The best order of 6 unequal screened charges in a linear harmonic trap

6 classical particles move on the x axis: 3 of kind A (charge q = 3, trap energy 1.5x²), 1 of kind B (charge q = 4, trap energy 2x²) and 2 of kind C (charge q = 6, trap energy 3x²). A pair at distance r adds qq′ exp(−r)/r. Find the order in the ground state, and enclose its energy E₀.

Bounds, including the cost of other orders, are rounded outwards (lower ones down, upper ones up), and the closest rival's energy down and its slack up. Percentages come from the printed bounds.

Clusters first. Write each trap energy as kx²/2. The k total 25, so Lagrange's identity bounds the trap energy below by Σ_pairs kk′r²/50, and each pair can be minimized alone.
pair | number | energy | best r | minimum
AA | 3 | (9/50)r² + 9 exp(−r)/r | 2.112 | 1.3185
AB | 3 | (6/25)r² + 12 exp(−r)/r | 2.112 | 1.7580
AC | 6 | (9/25)r² + 18 exp(−r)/r | 2.112 | 2.6370
BC | 2 | (12/25)r² + 24 exp(−r)/r | 2.112 | 3.5160
CC | 1 | (18/25)r² + 36 exp(−r)/r | 2.112 | 5.2740
So E₀ ≥ 37.35. The sum of a triple's three such pair energies has the minimum (certified as below) AAA 5.136 (×1), ABA 6.132 (×3), ACA 8.039 (×6), ACB 9.770 (×6), ACC 13.160 (×3), BCC 15.663 (×1). Each pair lies in 4 triples, and dividing the total by 4 gives E₀ ≥ 46.38. The 15 clusters of 4, divided by 6, give 54.51. The 6 clusters of 5, divided by 4, give 61.66.

In a fixed order each pair energy is convex in x′ − x, so it lies above its tangent at trial positions, a constant force qq′ e⁻ʳ(1 + r)/r². The particles then decouple. With G the net force on one from the others, minimizing kx²/2 − Gx gives E ≥ E_trial − Σ (kx − G)²/(2k) for that whole order. Take AACCBA at −2.81, −1.81, −0.72, 0.52, 1.68, 2.78. For each later particle, a row gives the distance, the pair energy and the force on that particle.
A₁ | 1, 3.31091, 6.6218 | 2.09, 1.06525, 1.5749 | 3.33, 0.19348, 0.2516 | 4.49, 0.02999, 0.0367 | 5.59, 0.00601, 0.0071
A₂ | 1.09, 5.5522, 10.646 | 2.33, 0.75164, 1.0742 | 3.49, 0.10487, 0.1349 | 4.59, 0.01991, 0.0242
C₃ | 1.24, 8.40148, 15.1769 | 2.4, 0.90718, 1.2852 | 3.5, 0.1553, 0.1997
C₄ | 1.16, 6.48592, 12.0772 | 2.26, 0.83111, 1.1989
B₅ | 1.1, 3.63132, 6.9325
particle | G | kx | slack
A₁ | −8.4921 | −8.43 | 0.000643
A₂ | −5.2575 | −5.43 | 0.00496
C₃ | −4.4409 | −4.32 | 0.00122
C₄ | 3.2266 | 3.12 | 0.000947
B₅ | 6.6015 | 6.72 | 0.00176
A₆ | 8.3624 | 8.34 | 8.36×10⁻⁵
The rows' pair energies sum to 4.60564 + 6.42862 + 9.46396 + 7.31703 + 3.63132, and the trap adds 36.36210. The minimum for AACCBA is therefore in [67.7990, 67.8087].

trial for AACCBA | lower | upper | gap/E₀
equal spacing 1.1 from −2.85, matched to the equilibrium | 60.6 | 68.5 | 12%
equilibrium rounded to 0.1 | 66.7 | 67.9 | 1.8%
equilibrium rounded to 0.01 | 67.7990 | 67.8087 | 0.014%
equilibrium rounded to 0.001 | 67.80791 | 67.80821 | 0.00044%
Measured from the final upper bound, the cluster bounds leave 45%, 32%, 20% and 9.1%.

The closest rival, AABCCA, taken at −2.86, −1.86, −0.92, 0.17, 1.45, 2.71, has the unbalanced forces 0.153, −0.112, −0.334, 0.587, −0.365, 0.061, so it can't go below its energy less its slack, 68.349 − 0.061 = 68.288. Certifying all 30 orders (up to reflection) at their equilibria, in interval arithmetic, took 0.05 s. The table has the lowest 14 and the highest two.
rank | order | spacings | E, at least
1 | AACCBA | 1.00, 1.09, 1.24, 1.16, 1.10 | 67.80819
2 | AABCCA | 0.99, 0.94, 1.10, 1.27, 1.26 | 68.346
3 | AACCAB | 1.00, 1.09, 1.24, 1.06, 1.04 | 68.429
4 | AACBCA | 1.00, 1.08, 1.09, 1.12, 1.26 | 68.439
5 | ABACCA | 1.09, 0.92, 1.01, 1.27, 1.26 | 68.624
6 | ABCACA | 1.10, 1.15, 1.00, 1.03, 1.26 | 68.677
7 | AAACCB | 0.99, 0.85, 1.01, 1.25, 1.30 | 68.95
8 | AACACB | 1.00, 1.08, 1.00, 1.02, 1.29 | 69.11
9 | ACACAB | 1.26, 1.03, 1.00, 1.05, 1.04 | 69.30
10 | ACCAAB | 1.26, 1.27, 1.00, 0.83, 1.02 | 69.31
11 | ACABCA | 1.25, 1.02, 0.87, 1.11, 1.26 | 69.41
12 | ACAACB | 1.25, 1.02, 0.78, 1.00, 1.29 | 70.16
13 | AABCAC | 0.99, 0.94, 1.09, 1.02, 1.11 | 70.23
14 | AAACBC | 0.99, 0.85, 1.01, 1.10, 1.20 | 70.31
29 | CAABAC | 1.09, 0.79, 0.84, 0.87, 1.09 | 73.56
30 | CAAABC | 1.08, 0.79, 0.76, 0.86, 1.18 | 73.79
The first equilibrium's energy is at most 67.80820. So 67.80819 ≤ E₀ ≤ 67.80820, and the ground state is AACCBA. Any inequivalent order costs at least 0.53 more, about 0.78% of E₀.